Local energies of the spin-1 Ising comb with single-ion anisotropy and a field along x

Each cell n ∈ ℤ has spins aₙ and bₙ of length 1 (ħ = 1), and

H = Σₙ [−aᶻₙaᶻₙ₊₁ − aᶻₙbᶻₙ + 0.5 [(aᶻₙ)² + (bᶻₙ)²] − aˣₙ − bˣₙ].

Bound the ground-state energy per cell, e, by Barta's inequality with Jastrow functions.

Bounds are rounded outwards (lower ones down, upper ones and ⟨H⟩ up), but values after ≈ are rounded to the nearest. Gaps come from the printed bounds.

No off-diagonal element in the z basis is positive. The ground state is then nonnegative, so for any ψ > 0, e is an average of the local energy Hψ/ψ per cell over configurations, and at least its minimum. For spins of length s and z component m, put ψ = φ Π √binomial(2s, s + m). A step from m to m ± 1 then contributes s ∓ m in place of a square root. A pattern lists the sites in the order a₁, b₁, a₂, … and repeats. In patterns, +, 0 and − are m = 1, 0 and −1.

For φ = 1 the local energy is −3 on ++, −2.5 on +0, −1 on +−, −1.5 on 0+ and −2.75 on +++0, and a search of all patterns finds nothing lower than −3.

For φ = Πₙ u^((aᶻₙ)² + (bᶻₙ)²), lowering aᶻₙ multiplies φ by u^(−2aᶻₙ + 1); lowering bᶻₙ, by u^(−2bᶻₙ + 1) (with the values before the move).

pattern | local energy | at u = 9/7
++ | −1 − 2u⁻¹ | −2.5556
+0 | −0.5 − u⁻¹ − u | −2.5635
+− | 1 − 2u⁻¹ | −0.5556
0+ | 0.5 − u⁻¹ − u | −1.5635
00 | −2u | −2.5714
+++0 | −0.75 − 1.5u⁻¹ − 0.5u | −2.5595

Each piece of the local energy depends on at most three consecutive spins, so a configuration is a path through overlapping words, and the lowest is a cycle. The table shows a few, including the lowest from a search of them all, the pattern 00, so e ≥ −18/7 ≈ −2.5714.

For φ = Πₙ u^((aᶻₙ)²) v^(aᶻₙbᶻₙ + bᶻₙaᶻₙ₊₁) w^((bᶻₙ)²), lowering aᶻₙ multiplies φ by u^(−2aᶻₙ + 1) v^(−bᶻₙ₋₁ − bᶻₙ); lowering bᶻₙ, by v^(−aᶻₙ − aᶻₙ₊₁) w^(−2bᶻₙ + 1).

pattern | local energy | at u = 4/3, v = 14/11, w = 11/13
++ | −1 − u⁻¹v⁻² − v⁻²w⁻¹ | −2.1926
+0 | −0.5 − u⁻¹ − 0.5(v⁻²w + v²w) | −2.1965
+− | 1 − u⁻¹v² − v²w⁻¹ | −2.1292
0+ | 0.5 − w⁻¹ − 0.5(uv⁻² + uv²) | −2.1733
00 | −w − u | −2.1795

With words of three spins, the search finds no cycle below the pattern +0, so e ≥ −2.1965.

A matrix-product state of bond dimension 16 gives e ≤ −1.833. Each row below optimizes one factor for every product of z components of its type and of even degree. Distances count places in the order above. The factors printed above were simplified, so a row of the same type can do better. A gap is the distance to −1.833 as a fraction of that bound's depth below the infinite-temperature energy of 2/3.

products | factors | e ≥ | gap | some lowest patterns | ⟨H⟩ in ψ | time
one site | 2 | −2.562 | 29% | ++, 00 | −1.319 | 0.01 s
pairs, distance ≤ 1 | 4 | −2.189 | 14% | ++, +0, 0+ | −1.499 | 0.03 s
pairs, distance ≤ 2 | 6 | −1.936 | 4.1% | ++, +0, 00 | −1.742 | 0.03 s
pairs, distance ≤ 3 | 8 | −1.928 | 3.8% | +0, 00, +++0 | −1.758 | 0.08 s
pairs, distance ≤ 4 | 10 | −1.906 | 2.9% | 00, +++0+0, 00−−−− | not computed | 0.6 s
degree ≤ 4, distance ≤ 1 | 6 | −2.187 | 14% | ++, +0, +− | −1.502 | 0.02 s
degree ≤ 4, distance ≤ 2 | 16 | −1.899 | 2.6% | ++, +0, 00 | −1.761 | 0.1 s

So local energies and that state give −1.899 ≤ e ≤ −1.833. The lower bound comes from the optimized factors of the row “degree ≤ 4, distance ≤ 2”, by a separate certificate that is not printed. For comparison, locally translation-invariant density matrices on four spins give e ≥ −1.882 (0.06 s), a gap of 0.049, which is 1.3 times narrower than the 0.066 of local energies. Altogether, with those density matrices, −1.882 ≤ e ≤ −1.833.